Lehmann's bounds on two ¹A₁g levels of LiH₆⁷⁺ (centred octahedron, R = 3 bohr)

Two electrons move in the continuum around fixed nuclei: H(1) and H(2) are the poles of a regular octahedron and H(3), H(4), H(5) and H(6) go round its equator, all at a distance R from Li at its centre, where R = 3. In atomic units Ĥ = h₁ + h₂ + 1/r₁₂, with h = −∇²/2 − 3/r_Li − 1/r_H(1) − 1/r_H(2) − 1/r_H(3) − 1/r_H(4) − 1/r_H(5) − 1/r_H(6). Energies omit the nuclear repulsion, 6·3/3 + 12·1/4.243 + 3·1/6 ≈ 9.328. The point group is Oh, with Li at (0, 0, 0) and H(1) at (0, 3.00, 0) and the others placed by symmetry. In the sector ¹A₁g (totally symmetric), the levels are E₀ ≤ E₁ ≤ …, with each multiplet counted once. Enclose the lowest few together.

Energy bounds are rounded outwards (lower ones and ρ down, upper ones up), and certified gaps are rounded up. The height above E₀ and its percentage come from the printed bounds.

The states of h below −2.15 are counted by the eigenvalues above 1 of its Birman–Schwinger kernel. Expanding that in 1428 Sturmians, with a bound on the rest, shows that eigenvalue number 15 is at most 0.951, so there are only 14: 3×a₁g + 2×t₁u + eg + t₂g. Gaussian orbitals |i⟩ approximate those, and 2×t₁u + 2×a₁g + eg more, marked °, allow for correlation. Bounds on their residuals prove h ≥ Σ eᵢ|i⟩⟨i| − 2.15(1 − P), where P projects on all 24. These are the main ones used below, with their radius about the centre of charge, their mean inverse distance from each kind of centre (which shows where they sit) and their e:

orbital | √⟨r²⟩ | ⟨1/r_Li⟩ | ⟨1/r_H(1)⟩ | e
1a₁g | 0.577 | 3.00 | 0.33 | −6.501
2a₁g | 2.11 | 0.75 | 0.34 | −3.134
1t₁u | 1.82 | 0.75 | 0.34 | −3.133
3a₁g | 3.1 | 0.58 | 0.36 | −2.260
4a₁g° | 3.2 | 0.36 | 0.50 | −1.527
5a₁g° | 2.0 | 2.63 | 0.32 | −0.759

Without repulsion a configuration has its bare energy, the sum of its e. A state with an electron outside P is only known to lie above −6.501 − 2.15 = −8.651, a ceiling on every bound from these orbitals. Bazley's projection restores part of the repulsion: by Cauchy–Schwarz, 1/r₁₂ is at least the operator that is (Q r₁₂ Q)⁻¹ on a set Q of configurations and 0 elsewhere, so that replacement lowers every level.

Alone in Q, a configuration is lifted by 1/⟨r₁₂⟩, which is less than its true ⟨1/r₁₂⟩, while the others stay at their bare energies. The lowest few are:

sector | configuration | bare | ⟨r₁₂⟩ | bare + 1/⟨r₁₂⟩ | ⟨1/r₁₂⟩
¹A₁g | (1a₁g)² | −6.501 − 6.501 = −13.002 | 0.7291 | −11.63 | 1.88
¹A₁g | 1a₁g 2a₁g | −6.501 − 3.134 = −9.635 | 2.025 | −9.14 | 0.698
¹A₁g | 1a₁g 3a₁g | −6.501 − 2.260 = −8.761 | 2.899 | −8.42 | 0.530
¹A₁g | 1a₁g 4a₁g° | −6.501 − 1.527 = −8.028 | 3.151 | −7.71 | 0.349
¹A₁g | 1a₁g 5a₁g° | −6.501 − 0.759 = −7.260 | 1.549 | −6.61 | 1.59
¹A₁g | (2a₁g)² | −3.134 − 3.134 = −6.268 | 2.766 | −5.91 | 0.457
¹A₁g | (1t₁u)² | −3.133 − 3.133 = −6.266 | 2.272 | −5.83 | 0.649

That projection supplies a ρ ≤ Eₙ. Take the lowest n Ritz functions ψ of K correlated Gaussians, with upper bounds λ and residuals r = (Ĥ − λ)ψ. If their matrix of (Ĥ − x)(Ĥ − ρ) has k negative eigenvalues, then at least k levels lie between x and ρ, so Eₙ₋ₖ > x. That is Lehmann's bound. Even with half its kinetic energy, h is certified to stay above −15. So with T the electrons' kinetic energy and any s > 0, Ĥ + c ≥ (T + s)/2 for c = 30 + s/2. Dividing the product by Ĥ + c gives a weighted bound, in which (ρ + c)μ takes the place of ‖r‖² when x is near λ, for a certified μ ≥ 2⟨r|(T + s)⁻¹|r⟩. For comparison, "one by one" estimates the gap from applying that to single functions from the top down, each taking as its ρ the better of the result for the level above and Bazley's bound on it.

¹A₁g has 5·6/2 (a₁g⊗a₁g) + 4·5/2 (t₁u⊗t₁u) + 2·3/2 (eg⊗eg) + 1·2/2 (t₂g⊗t₂g) = 29 configurations. With Q made from the lowest orbitals:

orbitals | size of Q | E₀ ≥ | E₁ ≥ | E₂ ≥
1 | 1 | −11.631 | −9.635 | −8.761
2 | 3 | −11.596 | −9.116 | −8.761
5 | 4 | −11.593 | −9.111 | −8.761
7 | 5 | −11.593 | −9.111 | −8.761
14 | 11 | −11.565 | −9.084 | ceiling
18 | 18 | −11.559 | −9.083 | ceiling
24 | 29 | −11.437 | −9.050 | ceiling

Take n = 2, ρ = −8.651, s = 10 and c = 35. In brackets is each Ritz value's gap to its weighted lower bound, with both rounded outwards:

K | λ₀ | λ₁ | seconds
2 | −10.529 (no bound) | −8.252 (no bound) | 0.8
4 | −11.105 (13.633) | −8.846 (5.308) | 2.1
8 | −11.258 (3.353) | −8.965 (2.755) | 5.6
16 | −11.275 (0.119) | −9.015 (0.890) | 17
32 | −11.279 (0.015) | −9.022 (0.093) | 59

At K = 32, the certified gaps compare with the estimates from the matrix's diagonal alone:

level | ‖r‖²/(ρ − λ) | unweighted gap | μ(ρ + c)/(ρ − λ) | weighted gap | one by one
E₀ | 5.34/2.628 ≈ 2.0 | 7.4 | 0.00143·26.349/2.628 ≈ 0.014 | 0.015 | 0.017
E₁ | 3.51/0.371 ≈ 9.5 | 4.2 | 0.00130·26.349/0.371 ≈ 0.092 | 0.093 | 0.092

Unweighted, λ − ‖r‖²/(ρ − λ) is lower for the top function (about −18.52) than for the first (−13.28), and counting down from ρ gives the lowest bound to E₀.

level | leading configurations (uncertified) | best enclosure | height above E₀
E₀ | (1a₁g)² 96% | [−11.294, −11.279] | —
E₁ | 1a₁g 2a₁g 87%, 1a₁g 3a₁g 10% | [−9.050, −9.022] (Bazley's) | [2.229, 2.272] (±0.96%)